Quantum bond vibrations in a C₂₆H₁₄ skeleton with seven six-membered rings

In a Su–Schrieffer–Heeger model without Coulomb terms, 26 π electrons in all, each of spin ½, move on 26 carbon atoms, bonded along 1–2–3–4–5–6–1, 3–15–16–17–18–19–20–21–12–13–14–15, 4–22–9–10–11–12, 5–7–8–9, 10–26–25–24–23–11, 13–22, 14–19. The one-electron matrix h has −t on each of the 32 bonds, and each t is the coordinate of its own untruncated oscillator, with the potential (t − 1)²/κ and the quantum ω. In units of an unstrained bond's hopping, κ = 0.5 and ω = 0.1. Enclose the ground energy E, counted from the free oscillators' zero-point energy.

Bounds are rounded outwards (lower ones down, upper ones up), and both terms of a bond's energy are rounded so as to lower it. The tables' gaps come from the printed numbers.

At t = 1, det(x + h) = (x − 1)²(x + 1)²(x¹¹ + 4x¹⁰ − 7x⁹ − 41x⁸ + 4x⁷ + 142x⁶ + 47x⁵ − 205x⁴ − 84x³ + 122x² + 35x − 23)(x¹¹ − 4x¹⁰ − 7x⁹ + 41x⁸ + 4x⁷ − 142x⁶ + 47x⁵ + 205x⁴ − 84x³ − 122x² + 35x + 23). The occupied Hückel levels are −2.670, −2.263, −2.203, −1.778, −1.655, −1.594, −1.251, −1.207, −1.000, −1.000, −0.854, −0.746, −0.383, which give −37.208. A Lewis structure that doubles 1–6, 2–3, 4–22, 5–7, 8–9, 10–26, 11–23, 12–21, 13–14, 15–16, 17–18, 19–20, 24–25, at t = 1.5, gives E ≤ −13·2.5 = −32.5.

At any geometry the electrons' energy is at least −tr|X|, with X = h − μ, and tr|X| ≤ tr(A + XA⁻¹X)/2 for every matrix A > 0. That is quadratic in the t's, so H lies above a set of softened harmonic oscillators. For μ = 0 and a diagonal A, each atom adds −A/2. A bond gains −ct², with c the mean of 1/A on its two atoms, and its ground energy is −c/(1 − κc) + (ω/2)(√(1 − κc) − 1).
A = 2.1, as in McClelland's bound, gives E ≥ −26·1.05 − 32(0.625 + 0.0064) = −47.5048. Better, take A = 1.9 on the 14 atoms with two bonds and 2.3 on the twelve atoms with three bonds:
nine bonds of type 2–2: c = 10/19, 1 − κc = 14/19, energy −0.7143 − 0.0071
ten bonds of type 2–3: c = 210/437, 1 − κc = 332/437, energy −0.6326 − 0.0065
13 bonds of type 3–3: c = 10/23, 1 − κc = 18/23, energy −0.5556 − 0.0058
So E ≥ −(14·1.9 + 12·2.3)/2 − 9·0.7214 − 10·0.6391 − 13·0.5614 = −47.2818.

From above, relaxing the bonds to t = 1 + κp, with p the bond order, moves the levels to −3.39, −2.90, −2.85, −2.33, −2.16, −2.05, −1.61, −1.57, −1.32, −1.31, −1.13, −0.97, −0.54, at an elastic cost of 5.540. From the unrounded levels, that determinant gives E ≤ −42.735, and mixing in states with one phonon and one electron–hole pair gives E ≤ −42.814 (40 ms). The unrounded levels' HOMO–LUMO gap goes from 0.766 to 1.088. The tables give upper minus lower bound relative to the upper bound's gain over Hückel, here 5.606. The choice A = |X|, with μ at the Fermi level, makes the inequality exact at one geometry. At the relaxed one its diagonal is 1.78, 1.69, 2.01, 2.01, 2.05, 1.68, 1.70, 1.73, 1.99, 2.02, 2.02, 1.99, 1.99, 2.01, 2.01, 1.69, 1.78, 1.68, 2.05, 1.70, 1.73, 1.99, 1.72, 1.76, 1.76, 1.72. The first two rows are worked above, and each later bound is a separate certificate with a full matrix A.
A | E ≥ | gap
a number | −47.5048 | 84%
by number of bonds | −47.2818 | 80%
|X| with every t ≈ 1.29 | −43.091 | 4.9%
|X| at the relaxed geometry | −43.036 | 4.0%
optimized (9 ms) | −43.033 | 3.9%

At the relaxed geometry the comparison potential touches the true one and is convex, so for classical nuclei that geometry is the global minimum (to 10⁻⁶ in energy). The optimized A leaves frequencies of 0.74 to 0.89 times ω. Against the determinant it loses 0.298, 0.95% of that in the potential's minimum and 99.05% in zero-point energy, while the phonon admixture gains 0.079. Uncertified:
bonds | Hückel p | relaxed t | mean t in the lower bound
1–2, 16–17 | 0.64 | 1.31 | 1.31
1–6, 17–18 | 0.69 | 1.35 | 1.35
2–3, 15–16 | 0.63 | 1.33 | 1.32
3–4, 4–5, 14–15, 14–19 | 0.53 | 1.27 | 1.27
3–15 | 0.42 | 1.20 | 1.20
4–22, 13–14 | 0.52 | 1.26 | 1.25
5–6, 18–19 | 0.57 | 1.28 | 1.28
5–7, 19–20 | 0.53 | 1.25 | 1.25
7–8, 20–21 | 0.75 | 1.38 | 1.38
8–9, 12–21 | 0.55 | 1.26 | 1.27
9–10, 11–12 | 0.46 | 1.22 | 1.22
9–22, 12–13 | 0.57 | 1.30 | 1.29
10–11 | 0.55 | 1.28 | 1.28
10–26, 11–23 | 0.59 | 1.29 | 1.29
13–22 | 0.48 | 1.23 | 1.23
23–24, 25–26 | 0.70 | 1.36 | 1.35
24–25 | 0.63 | 1.31 | 1.31

one change | range of relaxed t | E ≥, relaxed A | E ≥, optimized A | E ≤ | gap
ω = 0.03 | as above | −42.826 | −42.826 | −42.760 | 1.2%
ω = 0.3 | as above | −43.635 | −43.611 | −42.947 | 12%
ω = 0.5 | as above | −44.234 | −44.170 | −43.060 | 19%
ω = 1 | as above | −45.733 | −45.508 | −43.281 | 37%
κ = 0.1 | 1.04 to 1.07 | −38.381 | −38.381 | −38.331 | 4.5%
κ = 0.2 | 1.08 to 1.15 | −39.549 | −39.548 | −39.452 | 4.3%
κ = 0.3 | 1.12 to 1.23 | −40.714 | −40.713 | −40.573 | 4.2%
κ = 1.2 | 1.42 to 1.96 | −51.117 | −51.108 | −50.659 | 3.3%
κ = 1.5 | 1.49 to 2.22 | −54.574 | −54.562 | −54.031 | 3.2%